Weighted cluster bounds for the t–J model on a chain with triangles, pentagons and four sites per cell at n = 1/2

Spin-½ electrons move on an infinite one-dimensional lattice with sites A, B, C and D in each cell, and the operators c are projected so that no site is doubly occupied. Each cell's bonds, with the far end's cell offset in brackets, are of four types:
  α: A–B, A–C(1)
  β: B–C
  γ: B–D, C–D
  δ: D–D(1)
Coordination numbers are 2 for A, 3 for B and C, and 4 for D.

  H = Σ_bonds [−t T_ij + J(S_i·S_j − (1/4) n_i n_j)],

with T_ij = Σ_σ (c†_iσ c_jσ + h.c.), n_i = n_i↑ + n_i↓ and S_i the spin at i. Here t = 1 and J = 0.4. There are n = 1/2 electrons per site, or 2 per cell, and e is the ground-state energy per site. How well do clusters of 2 to 10 sites bound e from below?

Bounds are rounded outwards (lower ones down, upper ones up), and a tiny safety margin can shift even round values. Unless stated otherwise, gaps and percentages come from the printed numbers.

Single bonds. First write H as a sum of two-site operators h.
  α, 2 per cell (1 = A, 2 = B): h = −T_12 + 0.4 S_1·S_2 − 0.1 n_1 n_2. With N = 0 to 2 electrons the lowest levels are 0, −1 and −0.4.
  β, 1 per cell (1 = B, 2 = C): the same h as α.
  γ, 2 per cell (1 = B, 2 = D): the same h as α.
  δ, 1 per cell (1 = D, 2 = D): the same h as α.
The minima add, so e ≥ [2 × (−1) − 1 + 2 × (−1) − 1]/4 = −1.5000.

Upper bounds come from trial states. Uncorrelated sites, filled at random, have energy −0.0375. A Fermi sea with one fixed spin direction on each site (a net spin of 0.25 per site) gives e ≤ −0.7803. Matrix-product states of bond dimension 16, 40 and 100 give e ≤ −0.8527, −0.8616 and −0.8639. A gap is the distance from a lower bound to −0.8639, relative to the energy −0.0375 + 0.8639 = 0.8264 gained over the uncorrelated sites.

Anderson's clusters. Averaging a ground state over the lattice's symmetries keeps its energy and gives equivalent terms equal means. The equivalent sites are B ~ C. So if a cluster operator h has the same total coefficient, for each type of term, as one cell of H − μ Σ n_i, then 4e − 2μ = ⟨h⟩, which is at least the lowest level λ of h over all sectors of particle number and Sᶻ. Each bound has its own best μ, and a cluster's means refer to a mixture of the lowest states of h with the right density. Several clusters (I, II, …) may share h, and then their λ add. In equal sharing, each of them counts once for every symmetric copy that it has per cell. The table gives the lower bound on e when each total is shared equally, and when the shares are optimized. Sites are named by position, so B1 is site B of cell 1.
row | sites | shape | bonds | largest sector | equal weights | optimized | gap | seconds
(a) | B0 C0 D0; A0 B0 D0; B0 D0 D1 | triangle; path; path | 1β 2γ; 1α 1γ; 1γ 1δ | 6 | −1.2111 | −1.1790 | 38% | 0.1
(b) | B0 C0 D0; A0 B0 C1; B0 D0 D1 | triangle; path; path | 1β 2γ; 2α; 1γ 1δ | 6 | −1.1563 | −1.1253 | 32% | 0.1
(c) | A0 B0 C0 D0; B0 C0 D0 D1 | triangle, one dangling site; triangle, one dangling site | 1α 1β 2γ; 1β 2γ 1δ | 12 | −1.1837 | −1.1001 | 29% | 0.1
(d) | A0 B0 C0 D0 D1 | triangle, two dangling sites | 1α 1β 2γ 1δ | 30 | −1.0562 | −1.0383 | 21% | 0.1
(e) | A0 B0 C0 D0 C1 D1 | triangle, 5-ring | 2α 1β 3γ 1δ | 90 | −0.9759 | −0.9467 | 10% | 0.2
(f) | A0 D0 B1 C1 D1 D2 | triangle, three dangling sites | 1α 1β 2γ 2δ | 90 | −1.0296 | −1.0040 | 17% | 0.2
(g) | A0 B0 C0 D0 B1 C1 D1 | two triangles, 5-ring | 2α 2β 4γ 1δ | 210 | −0.9287 | −0.9216 | 7.0% | 0.2
(h) | A0 D0 A1 B1 C1 D1 D2 | triangle, four dangling sites | 2α 1β 2γ 2δ | 210 | −0.9565 | −0.9563 | 11% | 0.2
(i) | A0 B0 C0 D0 A1 B1 C1 D1 | two triangles, 5-ring, one dangling site | 3α 2β 4γ 1δ | 560 | −0.9482 | −0.9173 | 6.5% | 0.9
(j) | A0 B0 C0 D0 B1 C1 D1 D2 | two triangles, 5-ring, one dangling site | 2α 2β 4γ 2δ | 560 | −0.9512 | −0.9123 | 5.9% | 1
(k) | A0 A1 B1 C1 D1 A2 B2 C2 D2 | two triangles, 5-ring, two dangling sites | 4α 2β 4γ 1δ | 1680 | −0.9353 | −0.9096 | 5.5% | 1
(l) | D0 A1 B1 C1 D1 B2 C2 D2 D3 | two triangles, 5-ring, two dangling sites | 2α 2β 4γ 3δ | 1680 | −0.9478 | −0.9074 | 5.3% | 1
(m) | A0 B0 C0 D0 A1 B1 C1 D1 C2 D2 | two triangles, two 5-rings | 4α 2β 5γ 2δ | 4200 | −0.9219 | −0.8961 | 3.9% | 20
(n) | A0 D0 A1 B1 C1 D1 B2 C2 D2 D3 | two triangles, 5-ring, three dangling sites | 3α 2β 4γ 3δ | 4200 | −0.9452 | −0.9004 | 4.4% | 27
With equal weights (c), (i), (j), (k), (l) and (n) each lose to some smaller cluster. Optimized, (g) with 7 sites beats every equal-weight row.

Number the sites as listed, from 1. Row (a) has bonds β 12, γ 13 23 in I, α 12, γ 23 in II and γ 12, δ 23 in III. Its optimized weights, at μ = −0.61, round to
  h on I = −T_12 − 0.34(T_13 + T_23)/2 + 0.4 S_1·S_2 − 0.18(S_1·S_3 + S_2·S_3)/2 − 0.1 n_1 n_2 + 0.78(n_1 n_3 + n_2 n_3)/2 − 0.12(n_1 + n_2)/2 − 0.45 n_3.
  h on II = −2 T_12 − 1.11 T_23 + 0.8 S_1·S_2 + 0.63 S_2·S_3 − 0.2 n_1 n_2 − 0.67 n_2 n_3 + 0.61 n_1 + 1.03 n_2 + 0.53 n_3.
  h on III = −0.55 T_12 − T_23 + 0.35 S_1·S_2 + 0.4 S_2·S_3 − 0.31 n_1 n_2 − 0.1 n_2 n_3 + 0.31 n_1 + 0.4 n_2 + 0.13 n_3.
With 0, 1, 2, … electrons the lowest levels are about 0.00, −1.143, −1.145, −0.19 on I; 0.00, −1.488, −1.488, 0.58 on II; 0.00, −0.864, −0.863, 0.05 on III. The proved minima give e ≥ [−1.1450 − 1.4882 − 0.8639 − 0.61 × 2]/4 ≥ −1.1793. A separate certificate, not shown, has less rounded coefficients, and its own minima over all particle numbers give −1.1790.

Row (d) has bonds α 12, β 23, γ 24 34, δ 45. Its optimized weights, at μ = −0.25, round to
  h = −2 T_12 − T_23 − 1.71 T_24 − 0.29 T_34 − T_45 + 0.8 S_1·S_2 + 0.4 S_2·S_3 + 0.43 S_2·S_4 + 0.37 S_3·S_4 + 0.4 S_4·S_5 − 0.2 n_1 n_2 − 0.1 n_2 n_3 − 0.43 n_2 n_4 + 0.23 n_3 n_4 − 0.1 n_4 n_5 + 0.25 n_1 + 0.57 n_2 − 0.07 n_3 + 0.19 n_4 + 0.06 n_5.
The levels are about 0.00, −2.61, −3.653, −3.654, −2.84, −0.61. The proved minimum gives e ≥ [−3.6536 − 0.25 × 2]/4 = −1.0384. A separate certificate with less rounded coefficients gives −1.0383.

Row (f) has bonds α 14, β 34, γ 35 45, δ 25 56. Its optimized weights, at μ = −0.41, round to
  h = −2 T_14 − T_34 − 0.28 T_35 − 1.72 T_45 − (T_25 + T_56)/2 + 0.8 S_1·S_4 + 0.4 S_3·S_4 + 0.3 S_3·S_5 + 0.5 S_4·S_5 + 0.4(S_2·S_5 + S_5·S_6)/2 − 0.2 n_1 n_4 − 0.1 n_3 n_4 + 0.06 n_3 n_5 − 0.26 n_4 n_5 − 0.1(n_2 n_5 + n_5 n_6)/2 + 0.41 n_1 + 0.16 n_3 + 0.66 n_4 + 0.06(n_2 + n_6)/2 + 0.35 n_5.
The levels are about 0.00, −2.44, −3.194, −3.196, −3.14, −2.32, 0.11. The proved minimum gives e ≥ [−3.1960 − 0.41 × 2]/4 = −1.0040.

Row (l) has bonds α 23 27, β 34 67, γ 35 45 68 78, δ 15 58 89. In its certificate, at μ = −0.23, h is the sum over rows of the coefficient times the average of the operators.
operators | equal share | mean at equal shares (uncertified) | optimized coefficient, rounded
T_ij on γ bonds, total −2:
  T_35, T_78 | 1/2 | 0.52 | −1.32
  T_45, T_68 | 1/2 | 0.67 | −0.68
T_ij on δ bonds, total −1:
  T_15, T_89 | 2/3 | 0.60 | −0.23
  T_58 | 1/3 | 0.09 | −0.77
S_i·S_j on γ bonds, total 0.8:
  S_3·S_5, S_7·S_8 | 1/2 | −0.16 | 0.07
  S_4·S_5, S_6·S_8 | 1/2 | −0.12 | 0.73
n_i n_j on γ bonds, total −0.2:
  n_3 n_5, n_7 n_8 | 1/2 | 0.26 | −0.29
  n_4 n_5, n_6 n_8 | 1/2 | 0.18 | 0.09
S_i·S_j on δ bonds, total 0.4:
  S_1·S_5, S_8·S_9 | 2/3 | −0.06 | −0.1
  S_5·S_8 | 1/3 | −0.01 | 0.5
n_i n_j on δ bonds, total −0.1:
  n_1 n_5, n_8 n_9 | 2/3 | 0.14 | 0.1
  n_5 n_8 | 1/3 | 0.30 | −0.2
n_i on B and C, total 0.46:
  n_3, n_7 | 1/2 | 0.55 | 0.27
  n_4, n_6 | 1/2 | 0.50 | 0.19
n_i on D, total 0.23:
  n_1, n_9 | 1/2 | 0.40 | −0.03
  n_5, n_8 | 1/2 | 0.55 | 0.26
The terms that leave no choice add −2(T_23 + T_27)/2 − (T_34 + T_67)/2 + 0.8(S_2·S_3 + S_2·S_7)/2 − 0.2(n_2 n_3 + n_2 n_7)/2 + 0.4(S_3·S_4 + S_6·S_7)/2 − 0.1(n_3 n_4 + n_6 n_7)/2 + 0.23 n_2.
The levels are about 0.00, −1.66, −2.84, −3.11, −3.170, −3.169, −3.09, −2.92, −2.15, −0.73. The proved minimum gives e ≥ [−3.1703 − 0.23 × 2]/4 ≥ −0.9076. A separate certificate with less rounded coefficients gives −0.9074. Equal weights let ⟨T_15⟩ exceed ⟨T_58⟩ by 0.51, and the optimum brings both to about 0.45.

Reweighting (l) gains 0.0404, or 48% of its gap at equal weights. By the unrounded bounds of separate runs, reweighting only T_ij gives 86% of that gain, only n_i n_j gives 29%, only S_i·S_j gives 8% and only n_i gives 7%. Reweighting all but T_ij gives 53%, all but n_i n_j gives 99%, all but S_i·S_j gives 89% and all but n_i gives 99%.

The gap 0.0435 of (l) splits among the terms of H by the difference of their uncertified means:
term | coefficient per site | mean in the bound | in the best trial state | part of the gap
T_ij on α bonds | −0.5 | 0.6042 | 0.5605 | 0.0219
T_ij on β bonds | −0.25 | 0.5991 | 0.5652 | 0.0085
T_ij on γ bonds | −0.5 | 0.5450 | 0.5725 | −0.0138
T_ij on δ bonds | −0.25 | 0.4502 | 0.3372 | 0.0283
S_i·S_j on β bonds | 0.1 | −0.1090 | −0.1242 | −0.0015
S_i·S_j on δ bonds | 0.1 | −0.0197 | −0.0060 | 0.0014
Six smaller terms, not listed, make up −0.0013.

Result: −0.8961 ≤ e ≤ −0.8639, a gap of 3.9%. The lower bound comes from row (m), by a separate certificate that is not shown. The best mean-field energy found, −0.7803, is too high by 0.0836 to 0.1158.